The 6fφ level of NH⁷⁺ at R = 1.2 bohr

An electron in ℝ³ has H = −½Δ − 7/r_A − 1/r_B in atomic units, with A and B fixed 1.2 apart. In ξ = (r_A+r_B)/1.2 and η = (r_B−r_A)/1.2, 6fφ has axial angular momentum m = 3, 2 nodes in ξ and no node in η. We enclose the 6fφ eigenvalue E.

Bounds are rounded outwards (lower ones down, upper ones up). Gaps and percentages come from the printed numbers, unless stated otherwise.

At R = 0 the level is the 6f state of charge 8, at −8/9. At large R, 6fφ becomes A's n = 6 parabolic state with n₁ = 2, n₂ = 0, at −49/72. The united-atom series −8/9 + (4/243)R² estimates −0.8652, without proof.

With E = −(25/18)p², 2r_Ar_B(H−E) splits into
X = −∂(ξ²−1)∂ + 9/(ξ²−1) + p²(ξ²−1) − 9.6ξ on ξ > 1 and Y = −∂(1−η²)∂ + 9/(1−η²) + p²(1−η²) − 7.2η on |η| < 1.
Let α be X's third eigenvalue, and β Y's lowest. Both grow with p, and they cancel at the p of 6fφ. So any p and λ with α ≥ λ ≥ −β prove E ≥ −(25/18)p², and the reverse inequalities prove the reverse.

For a lower bound take p = 0.9 and λ = −10, and put ν = 9.6/2p = 16/3 and x = 1.8(ξ−1). Expand in Laguerre functions, f = x^(3/2) e^(−x/2) Σ cₖLₖ⁽³⁾(x), whose squared norms go as the binomials C(k+3,3). X is the diagonal 3.6(k+2) − ν(ν−1) − 9.6, plus D†D with D = x d/dx + x/2 − 13/3, minus 8.1/(x+3.6). D†D is a sum of squares that link neighbouring k. The last term is −9/4 plus more squares, since f²x/(x+3.6) is the minimum of (f−d)² + xd²/3.6 over a second series d with coefficients dₖ. Dropping the squares that reach k ≥ 5 can only lower X + 10. It leaves a diagonal tail ≥ 0.238 and this form, exact in the proof and rounded here:
−17.76c₀² − 56.64c₁² − 105.6c₂² − 139.2c₃² − 117.6c₄² + (2.833c₀ + 4c₁)² + 4(1.833c₁ + 5c₂)² + 10(0.8333c₂ + 6c₃)² + 20(−0.1667c₃ + 7c₄)² + 2.25(c₀ − d₀)² + 9(c₁ − d₁)² + 22.5(c₂ − d₂)² + 45(c₃ − d₃)² + 78.75(c₄ − d₄)² + 2.5(d₀ − d₁)² + 12.5(d₁ − d₂)² + 37.5(d₂ − d₃)² + 87.5(d₃ − d₄)².
Gaussian elimination, here and below on the exact form, gives the pivots 4.75 (d₀), −8.55 (c₀), 22.8 (d₁), −8.07 (c₁), 69.8 (d₂), 156 (c₂), 145 (d₃), 241 (c₃), 112 (d₄), 880 (c₄). Each negative one counts an eigenvalue under λ, and with 2 negative pivots, α ≥ −10.

On series Σ (2l+1)uₗPₗ⁽³⁾(η) of associated Legendre functions, Y − 10 has the form Σ C(l+3,6)[(2l+1)(l²+l−17.2)uₗ² + 7.2(l+4)(uₗ−uₗ₊₁)² + 0.81(l+4)(l+5)(uₗ−uₗ₊₂)²/(2l+3)]. Dropping the squares that reach l ≥ 7 leaves a tail ≥ 38.8 and this symmetric 4×4 band matrix:
l | diagonal | to l+1 | to l+2 | pivot
3 | 19.04 | −50.4 | −5.04 | 19.0
4 | 667.1 | −403.2 | −37.11 | 534
5 | 6165 | −1814 | – | 5839
6 | 28933 | – | – | 28349
With no negative pivot, β ≥ 10 and E ≥ −(25/18)(0.9)² ≥ −1.13.

For an upper bound keep every square, but set the coefficients with k ≥ 5 or l ≥ 7 to zero, which can only raise α and β. At p = 0.79, λ = −11.9 and ν = 480/79, X + 11.9 gives
−24.47c₀² − 85.24c₁² − 181.5c₂² − 299.8c₃² − 414.1c₄² + (3.576c₀ + 4c₁)² + 4(2.576c₁ + 5c₂)² + 10(1.576c₂ + 6c₃)² + 20(0.5759c₃ + 7c₄)² + 35(−0.4241c₄)² + 2.25(c₀ − d₀)² + 9(c₁ − d₁)² + 22.5(c₂ − d₂)² + 45(c₃ − d₃)² + 78.75(c₄ − d₄)² + 2.848(d₀ − d₁)² + 14.24(d₁ − d₂)² + 42.72(d₂ − d₃)² + 99.68(d₃ − d₄)² + 199.4d₄²,
with pivots 5.10 (d₀), −10.4 (c₀), 24.6 (d₁), −18.7 (c₁), 73.3 (d₂), 86.1 (c₂), 156 (d₃), 5.47 (c₃), 285 (d₄), −577 (c₄), so α < −11.9. Y − 11.9 gives Σ C(l+3,6)[(2l+1)(l²+l−19.1)uₗ² + 7.2(l+4)(uₗ−uₗ₊₁)² + 0.6241(l+4)(l+5)(uₗ−uₗ₊₂)²/(2l+3)], which is about −11 at (u₃, u₄, u₅, u₆) = (10, 1, 0, 0). So β < 11.9 and E < −0.86.

Keeping N Laguerre and L Legendre terms, and tuning p, gives these bounds on E. The spreads are the distances between the two bounds on α, and on β, at the true p.
N | L | α spread | β spread | lower | upper | gap/(−E) | time
0 | 0 | – | – | −1.99 | none | – | 6 ms
4 | 2 | 9 | 2 | −1.23 | −0.86 | 42% | 7 ms
5 | 4 | 9 | 0.001 | −1.07 | −0.87 | 23% | 8 ms
6 | 4 | 5 | 0.001 | −0.981 | −0.870 | 13% | 9 ms
8 | 4 | 2×10⁻⁶ | 0.001 | −0.870949 | −0.870906 | 0.0049% | 7 ms
8 | 6 | 2×10⁻⁶ | 1×10⁻⁷ | −0.870906654 | −0.870906566 | 1.0×10⁻⁵% | 7 ms
10 | 6 | 1×10⁻⁷ | 1×10⁻⁷ | −0.8709066222 | −0.8709066144 | 9.0×10⁻⁷% | 9 ms
The first row, with no squares, solves 16p + 4.8/p − 23.04/p² = 7.05. With long cuts but one whole group of squares omitted, the bound is −1.42 without D†D (63% too low), −1.14 without 7.2(1−η) (31% too low), −0.915 without the differences of the dₖ (5.1% too low) and −0.890 without p²(1−η²) (2.2% too low). The estimate −0.8652 was 0.66% too high.

Uncertified, the eigenfunctions of X and Y for 6fφ have ⟨ξ⟩ = 5.187, ⟨ξ²⟩ = 41.62, ⟨η⟩ = 0.193 and ⟨η²⟩ = 0.138. So ⟨1/r_A⟩ = (5/3)(5.187 + 0.193)/(41.62 − 0.138) = 0.216, ⟨1/r_B⟩ = (5/3)(5.187 − 0.193)/(41.62 − 0.138) = 0.201. Their unrounded values give ⟨−½Δ⟩ = 0.843 and, by the virial theorem, dE/dR = 0.024.

Stretching NH⁷⁺ in 6fφ, cuts that reach a gap of 0.01% before rounding give:
R | p | N | L | E
0.6 | 0.40 | 14 | 4 | [−0.88345, −0.88344]
1.2 | 0.79 | 8 | 4 | [−0.87095, −0.87090]
2 | 1.3 | 6 | 5 | [−0.85175, −0.85172]
3 | 1.9 | 5 | 6 | [−0.83016, −0.83013]
5 | 3.2 | 5 | 7 | [−0.79835, −0.79829]
10 | 6.1 | 5 | 10 | [−0.75620, −0.75616]